An angle-dependent inverse-square term in three dimensions

(a) In polar coordinates in three dimensions, let K = −∇² − 2/r + V(θ)/r² with V = 1 + (1/4) cos θ (ħ²/2m = 1). Decide whether K is bounded below on states with L_z = 2, and if so enclose its lowest energy E₀ there.
(b) As in (a), with V = 1 + 2 cos θ.
(c) As in (a), with V = 1 + 9 cos θ.

Bounds are rounded outwards (lower ones down, upper ones up). Gaps and percentages come from the rounded numbers as printed.

(a) Let Λ be the lowest level with L_z = 2 of the angular operator H = L² + V. The radial problem has Λ/r², so by Hardy's inequality K is bounded below in this sector if Λ > −1/4, and not if Λ < −1/4. Writing ψ = f(θ) sin²θ e^(2iϕ) turns H into −Δ + V on f, where Δf = f″ + 5f′ cot θ, with weight sin⁵θ, and V gains the constant 6. With c = cos θ ∈ [−1, 1] and the constant 6 included, V = c/4 + 7.

For real W(θ), integrating ‖f′ + Wf‖² by parts gives H = A†A + U, with A = d/dθ + W and U = V + div W − W², where div W = W′ + 5W cot θ. As A†A ≥ 0, Λ ≥ inf U, and a number lies under U if the difference can be written with no negative term. With W = a sin θ, U = a²c² + (6a + 1/4)c + 7 − a², and inf U is largest near a = −0.0417. For W = −(1/24) sin θ,
  div W = −c/4 and W² = 1/576 − c²/576
  U = c²/576 + 4031/576
  U − 4031/576 = c²/576 ≥ 0
so Λ ≥ 4031/576 > 6.9982638.

Take f = 1 − c/20, so that f′ = (1/20) sin θ. Averaging over the normalized measure, ⟨cⁿ⁺²⟩/⟨cⁿ⟩ = (n + 1)/(n + 7) and odd moments vanish, so ⟨c²⟩ = 1/7. Then
  norm = ⟨c²/400 − c/10 + 1⟩ = 1/2800 + 1 = 2801/2800
  kinetic = ⟨−c²/400 + 1/400⟩ = −1/2800 + 1/400 = 3/1400
  potential = ⟨c³/1600 − 3c²/400 − 9c/20 + 7⟩ = −3/2800 + 7 = 19597/2800
and Λ ≤ (3/1400 + 19597/2800)/(2801/2800) = 19603/2801 < 6.9985720.

So K is bounded below in this sector. Its Friedrichs extension has E₀ = −4/(1 + 2√(Λ + 1/4))², which increases with Λ: E₀ ≥ −4/(1 + 2√(4175/576))² > −0.0981304 and E₀ ≤ −4/(1 + 2√(81213/11204))² < −0.0981268.

So −0.0981304 ≤ E₀ ≤ −0.0981268, a gap of 0.0037% of the binding energy. Numerically (uncertified) E₀ ≈ −0.09812755. On the same scale the lower bound misses it by 0.0029%, and the upper by under 0.001%.

(b) With c = cos θ ∈ [−1, 1] and the constant 6 included, V = 2c + 7.

With W = a sin θ, U = a²c² + (6a + 2)c + 7 − a², and inf U is largest near a = −0.329. For W = −(1/3) sin θ,
  div W = −2c and W² = 1/9 − c²/9
  U = c²/9 + 62/9
  U − 62/9 = c²/9 ≥ 0
so Λ ≥ 62/9 > 6.888888.

Take f = 1 − c/3, so that f′ = (1/3) sin θ. Averaging over the normalized measure, ⟨cⁿ⁺²⟩/⟨cⁿ⟩ = (n + 1)/(n + 7) and odd moments vanish, so ⟨c²⟩ = 1/7. Then
  norm = ⟨c²/9 − 2c/3 + 1⟩ = 1/63 + 1 = 64/63
  kinetic = ⟨−c²/9 + 1/9⟩ = −1/63 + 1/9 = 2/21
  potential = ⟨2c³/9 − 5c²/9 − 8c/3 + 7⟩ = −5/63 + 7 = 436/63
and Λ ≤ (2/21 + 436/63)/(64/63) = 221/32 = 6.90625.

So K is bounded below in this sector. Its Friedrichs extension has E₀ = −4/(1 + 2√(Λ + 1/4))², which increases with Λ: E₀ ≥ −4/(1 + 2√(257/36))² = −4/(1 + √257/3)² > −0.099397 and E₀ ≤ −4/(1 + 2√(229/32))² = −4/(1 + √458/4)² < −0.099192.

So −0.099397 ≤ E₀ ≤ −0.099192, a gap of 0.21% of the binding energy. Numerically (uncertified) E₀ ≈ −0.0992028. On the same scale the lower bound misses it by 0.20%, and the upper by 0.011%.

(c) With c = cos θ ∈ [−1, 1] and the constant 6 included, V = 9c + 7.

With W = (bc + a) sin θ, U = b²c⁴ + 2abc³ + (a² − b² + 7b)c² + (−2ab + 6a + 9)c − a² − b + 7, and inf U is largest near a = −1.38 and b = −0.176. For W = (−9c/50 − 139/100) sin θ,
  div W = −63c²/50 − 417c/50 + 9/50 and W² = −81c⁴/2500 − 1251c³/2500 − 18997c²/10000 + 1251c/2500 + 19321/10000
  U = 81c⁴/2500 + 1251c³/2500 + 6397c²/10000 + 399c/2500 + 52479/10000
  U − 157/30 = (c + 1/6)²[(c + 1)(81c/2500 + 1143/2500) + 678/96875] + (2209/193750)(c − 18/47)² ≥ 0
so Λ ≥ 157/30 > 5.23333.

Take f = 1 − 3c/2 + 3c²/4, so that f′ = (3/2 − 3c/2) sin θ. Averaging over the normalized measure, ⟨cⁿ⁺²⟩/⟨cⁿ⟩ = (n + 1)/(n + 7) and odd moments vanish, so ⟨c²⟩ = 1/7 and ⟨c⁴⟩ = 1/21. Then
  norm = ⟨9c⁴/16 − 9c³/4 + 15c²/4 − 3c + 1⟩ = 3/112 + 15/28 + 1 = 25/16
  kinetic = ⟨−9c⁴/4 + 9c³/2 − 9c/2 + 9/4⟩ = −3/28 + 9/4 = 15/7
  potential = ⟨81c⁵/16 − 261c⁴/16 + 18c³ − 3c²/4 − 12c + 7⟩ = −87/112 − 3/28 + 7 = 685/112
and Λ ≤ (15/7 + 685/112)/(25/16) = 37/7 < 5.28572.

So K is bounded below in this sector. Its Friedrichs extension has E₀ = −4/(1 + 2√(Λ + 1/4))², which increases with Λ: E₀ ≥ −4/(1 + 2√(329/60))² > −0.12384 and E₀ ≤ −4/(1 + 2√(155/28))² < −0.12287.

So −0.12384 ≤ E₀ ≤ −0.12287, a gap of 0.79% of the binding energy. Numerically (uncertified) E₀ ≈ −0.123101. On the same scale the lower bound misses it by 0.60%, and the upper by 0.19%.